Local-energy lower bounds in the ¹S sector of (τ⁻, τ⁻, ⁷Li)

Particles 1 and 2 are taus of mass 1, and 3 is a ⁷Li nucleus of mass 3.677, idealized as nonrelativistic point charges in continuous space. With ħ, e and the tau's mass set to 1,
H = p₁²/2 + p₂²/2 + p₃²/7.354 − 3/r₁ − 3/r₂ + 1/r₁₂,
where r₁ and r₂ are measured from particle 3 and p₃ = −p₁ − p₂.
The ¹S sector has L = 0, even parity and symmetry in the positions of 1 and 2. Its continuum starts at E∞ = −3.53784477…, the 1s energy of (τ⁻, ⁷Li), whose reduced mass is about 0.7862. Bound the bottom E₁ of its spectrum from below without knowing any higher level, with gaps relative to the binding energy B = E∞ − E₁.

Bounds and the final range are rounded outwards (lower ends down, upper ends up). Gaps come from the printed numbers.

Barta's inequality. Take φ = exp(−S), which needn't be normalizable. Writing ψ = φf gives ⟨H⟩ = ∫ |φ|² Σᵢ|∇ᵢf|²/(2mᵢ) + ⟨Hφ/φ⟩, so E₁ is at least the infimum of the local energy Hφ/φ = V + Σᵢ(ΔᵢS − |∇ᵢS|²)/(2mᵢ). The poles of the potential V cancel if S's slope in each distance is exactly that pair's reduced mass times its attraction, here (3677/4677) × 3 and −0.5 × 1. That gives S₀ ≈ 2.35856r₁ + 2.35856r₂ − 0.5r₁₂ and, with θᵢ the angle at particle i,
Hφ/φ ≈ −7.326 + 1.179 cos θ₁ + 1.179 cos θ₂ − 1.513 cos θ₃.
This is least on a straight line, since a stationary triangle would need all three cosines' coefficients to share a strict sign. With particle 1, 2 or 3 in the middle it is −8.839, −8.839 or −3.455, so E₁ ≥ −8.84. Dropping the repulsion and p₃² gives −9, which is worse. From above, 145 Hylleraas terms give E₁ ≤ −5.72012, which sets the scale B ≈ 2.182.

Cubic corrections. Take S = S₀ + P/(ℓ² + r₁² + r₂²) with ℓ = 1, where the cubic P leaves those slopes unchanged wherever two particles meet. Hφ/φ is concave in P, so the best P solves a convex problem. Its terms were dropped one at a time, always the one least missed on a sample of triangles. The table admits them in the reverse order, and gives the best bound so far:
term added | E₁ ≥ | gap/B
r₁₂² | −8.84 | 1.4
(r₁³ + r₂³) | −7.55 | 0.84
(r₁ + r₂)(r₁r₂ − r₁₂²) | −7.01 | 0.59
[r₁r₂(r₁ + r₂ − r₁₂) + r₁₂(r₁² + r₂²)/2] | −6.96 | 0.57
r₁₂³ | −6.607 | 0.41
(r₁² + r₂²) | −6.519 | 0.37
With all the terms, ℓ = 0.3 gives −6.86, ℓ = 0.6 gives −6.652 and ℓ = 3 gives −6.78.

Certificates. Clearing denominators turns Hφ/φ − E into a polynomial of degree 11, and its Bernstein coefficients are checked to be nonnegative on boxes of size and shape that cover all triangles, however large. With P's coefficients rounded, which can cost a little,
P = 0.55r₁₂² − 0.83(r₁³ + r₂³) proves E₁ ≥ −7.57;
P = 0.5r₁₂² − 0.46(r₁³ + r₂³) − 0.12(r₁ + r₂)(r₁r₂ − r₁₂²) proves E₁ ≥ −7.02;
P = 0.28(r₁² + r₂²) + 0.39r₁₂² − 0.75(r₁³ + r₂³) − 0.23r₁₂³ − 0.4(r₁ + r₂)(r₁r₂ − r₁₂²) + 0.47[r₁r₂(r₁ + r₂ − r₁₂) + r₁₂(r₁² + r₂²)/2] proves E₁ ≥ −6.558. On a few triangles, the local energy of S₀ compares as follows with that for the last P, whose three parts use the unrounded slopes:
r₁, r₂, r₁₂ | Hφ/φ for S₀ | S's three slopes | V | terms linear in S | quadratic term | Hφ/φ
0.3, 0.6, 0.3 | −8.84 | 2.36, 2.09, −0.218 | −11.67 | 12.99 | −7.78 | −6.46
0.3, 0.6, 0.6 | −6.38 | 2.36, 2.10, −0.0360 | −13.33 | 13.90 | −6.60 | −6.03
0.3, 0.6, 0.9 | −3.45 | 2.39, 2.13, 0.0602 | −13.89 | 14.15 | −5.40 | −5.14
0.3, 1.5, 1.2 | −8.84 | 2.40, 1.55, 0.101 | −11.167 | 11.625 | −6.123 | −5.665
0.6, 0.9, 1.2 | −5.10 | 2.20, 1.86, 0.147 | −7.50 | 6.65 | −5.50 | −6.35
0.9, 1.2, 1.5 | −5.67 | 2.08, 1.75, 0.164 | −5.17 | 4.28 | −5.16 | −6.05

What holds the cubic bound down at ℓ = 1. The dual optimum (uncertified) is a distribution over the triangles where Hφ/φ is least, here with r₁ ≤ r₂. Each row merges nearby triangles and shows the heaviest:
weight | r₁, r₂, r₁₂
54% | 0.69, 0.69, 1.14
20% | ≈ 0, 0.639, 0.639 (flat)
17% | infinitely large, as 0.60 : 1.00 : 0.40 (flat)
9% | 0.378, 0.410, 0.032 (flat)
< 1% | all others

Higher degrees. Take S = S₀ + P/(ℓ² + r₁² + r₂²)ⁿ, with P of degree 2n + 1 and ℓ from a coarse scan:
n | coefficients | ℓ | E₁ ≥ | gap/B | seconds
1 | 6 | 1 | −6.519 | 0.37 | 0.5
2 | 23 | 0.9 | −5.841 | 0.055 | 2
3 | 55 | 0.6 | −5.7454 | 0.012 | 10
4 | 106 | 0.6 | −5.72522 | 0.0023 | 60
So −5.72522 ≤ E₁ ≤ −5.72012. The binding energy lies between 2.18227 and 2.18738.